Casimir bounds for Mn₈ as a pair of butterflies linked at the wing tips

All 8 sites are Mn³⁺ (s = 2). H = Σ J Sᵢ·Sⱼ over 12 bonds (model values, cm⁻¹):
J = 20 on 1–2, 5–6
J = 12 on 1–3, 1–4, 2–3, 2–4, 5–7, 5–8, 6–7, 6–8
J = 10 on 3–7, 4–8
Bound E₀, the lowest of its 390,625 energies, by splitting H into solvable pieces.

Bounds are rounded outwards (lower ones down, upper ones up). Gaps, the slack and its shares come from the printed numbers.

If H is a sum of pieces, E₀ is at least the sum of their lowest eigenvalues. S(A) sums the spins on the sites A, so S(A)² = Σ s(s+1) + 2Σ Sᵢ·Sⱼ. Two such spins of sizes a and b, coupled to c (written a ⊗ b → c), have S(A)·S(B) = [c(c+1) − a(a+1) − b(b+1)]/2. Images are under the 16 symmetries generated by (5 6), (3 4)(7 8), (1 2) and (1 5)(2 6)(3 7)(4 8).

Minimizing each bond, E₀ ≥ −2×20×2×(2 + 1) − 8×12×2×(2 + 1) − 2×10×2×(2 + 1) = −936. That would need S₁·S(2,3,4) = −3×6 = −18, below its minimum −14.

A star is a site with some of its neighbours. A linear program shares the couplings among stars:
  7 S₁·S(2,3,4) ≥ −7×2×(6 + 1) = −98; likewise S₂·S(1,3,4), S₅·S(6,7,8) and S₆·S(5,7,8)
  5 S₃·S(1,2,7) ≥ −5×2×(6 + 1) = −70; likewise S₄·S(1,2,8), S₇·S(3,5,6) and S₈·S(4,5,6)
  6 S₁·S₂ ≥ −6×2×(2 + 1) = −36; likewise S₅·S₆
Pairs in several pieces get their full J: 2×7 + 6 = 20 on 1–2; 7 + 5 = 12 on 1–3; 2×5 = 10 on 3–7 (and pairs equivalent by symmetry). So E₀ ≥ −4×98 − 4×70 − 2×36 = −744. No weights do better: ⟨Sᵢ·Sⱼ⟩ = −6 on 1–2, 3–7, 4–8, 5–6; −4 on 1–3, 1–4, 2–3, 2–4, 5–7, 5–8, 6–7, 6–8 obeys all such inequalities at this energy. But it makes S(1,2,3)² = 18 + 2×(−6 − 2×4) = −10, below its minimum 0.

Adding triangles:
  5 S(1,2,3)² ≥ 0; likewise S(1,2,4)², S(5,6,7)² and S(5,6,8)²
  2 S₃·S(1,7) ≥ −2×2×(4 + 1) = −20 [8 images]
  2 S₃·S₇ ≥ −2×2×(2 + 1) = −12; likewise S₄·S₈
Pairs in several pieces get their full J: 2×10 = 20 on 1–2; 10 + 2 = 12 on 1–3; 5×2 = 10 on 3–7 (and pairs equivalent by symmetry). Subtract the squares' s(s+1) terms, 60×6 = 360. So E₀ ≥ −8×20 − 2×12 − 360 = −544. Bicliques such as S(1,2)·S(3,4) gain nothing.

S(A)², S(B)² and S(A)·S(B) commute, so mixed pieces are solvable too, bonded or not:
  7 S(1,2)·S(3,4) + 6.5 S(1,2)² is least at 2 ⊗ 4 → 2: 7×(−10) + 6.5×6 = −31 [2 images]
  −2 S(1,2)·S(7,8) + 1.5 S(1,2)² is least at 2 ⊗ 4 → 6: −2×8 + 1.5×6 = −7 [2 images]
  5 S₃·S(1,2,7) + S(1,2,7)² is least at 2 ⊗ 5 → 3: 5×(−12) + 30 = −30 [4 images]
Pairs in several pieces get their full J: 13 + 3 + 2×2 = 20 on 1–2; 7 + 5 = 12 on 1–3; 2 − 2 = 0 on 1–7; 2×5 = 10 on 3–7 (and pairs equivalent by symmetry). Subtract the squares' s(s+1) terms, 44×6 = 264. So E₀ ≥ −2×31 − 2×7 − 4×30 − 264 = −460.

Any state's mean energy bounds E₀ from above. A collinear state with 3, 4, 5, 6 down frustrates 1–2, 5–6 and gives −8×48 − 2×40 + 2×80 = −304. In a coupled state Sᵢ acts as gᵢS(A) (projection theorem), with g = 1 at first. Joining A to B adds the energy K times the product S(A)·S(B), where K = Σ J gᵢgⱼ over the bonds between them:
  Align S(3,4) to 4: g = 1/2.
  Align S(7,8) to 4: g = 1/2.
  S₅ with S₆, 2 ⊗ 2 → 2: product (6 − 6 − 6)/2 = −3, K = 20, energy −60; g scales by 1/2 and 1/2.
  S(5,6) with S(7,8), 2 ⊗ 4 → 2: product (6 − 6 − 20)/2 = −10, K = 4×12×(1/2)×(1/2) = 12, energy −120; g scales by (6 − 10)/6 = −2/3 and 5/3.
  S₁ with S₂, 2 ⊗ 2 → 2: product (6 − 6 − 6)/2 = −3, K = 20, energy −60; g scales by 1/2 and 1/2.
  S(1,2) with S(5,6,7,8), 2 ⊗ 2 → 4: product (20 − 6 − 6)/2 = 4, K = 0, energy 0; g scales by 1/2 and 1/2.
  S(1,2,5,6,7,8) with S(3,4), 4 ⊗ 4 → 0: product (0 − 20 − 20)/2 = −20, K = 4×12×(1/4)×(1/2) + 2×10×(5/12)×(1/2) = 61/6, energy −610/3.
So E₀ ≤ −2×60 − 120 − 610/3 = −1330/3, with S = 0.

method | certified E₀ | relative gap to −450.67
12 bonds | ≥ −936.00 | 108%
+ 32 stars | ≥ −744.00 | 65%
+ 4 triangles | ≥ −544.00 | 21%
+ 2 bicliques | ≥ −544.00 | 21%
8 pieces as above | ≥ −460.00 | 2.1%
SDP, ⟨O†O⟩ ≥ 0 for O linear in the spins (7 moments, <0.1 s) | ≥ −532.81 | 18%
SDP, O quadratic (67 moments, <0.1 s) | ≥ −452.80 | 0.47%
collinear | ≤ −304.00 | 33%
coupled | ≤ −443.33 | 1.6%
matrix-product state (19 multiplets kept, S = 0, 1 s) | ≤ −450.67 | 0

Uncertified ⟨Sᵢ·Sⱼ⟩, averaged over images, in the matrix-product state (coupled state in brackets): −3.00 (−3.00) on 1–2, −2.45 (−2.50) on 1–3, −4.79 (−4.17) on 3–7. The last split's slack, −450.67 + 460 = 9.33, divides among its pieces by how far their means in that state (from unrounded correlations) exceed their minima:
piece | mean | minimum | share with images
5 S₃·S(1,2,7) + S(1,2,7)² | −29.07 | −30 | 40%
7 S(1,2)·S(3,4) + 6.5 S(1,2)² | −29.5 | −31 | 32%
−2 S(1,2)·S(7,8) + 1.5 S(1,2)² | −5.69 | −7 | 28%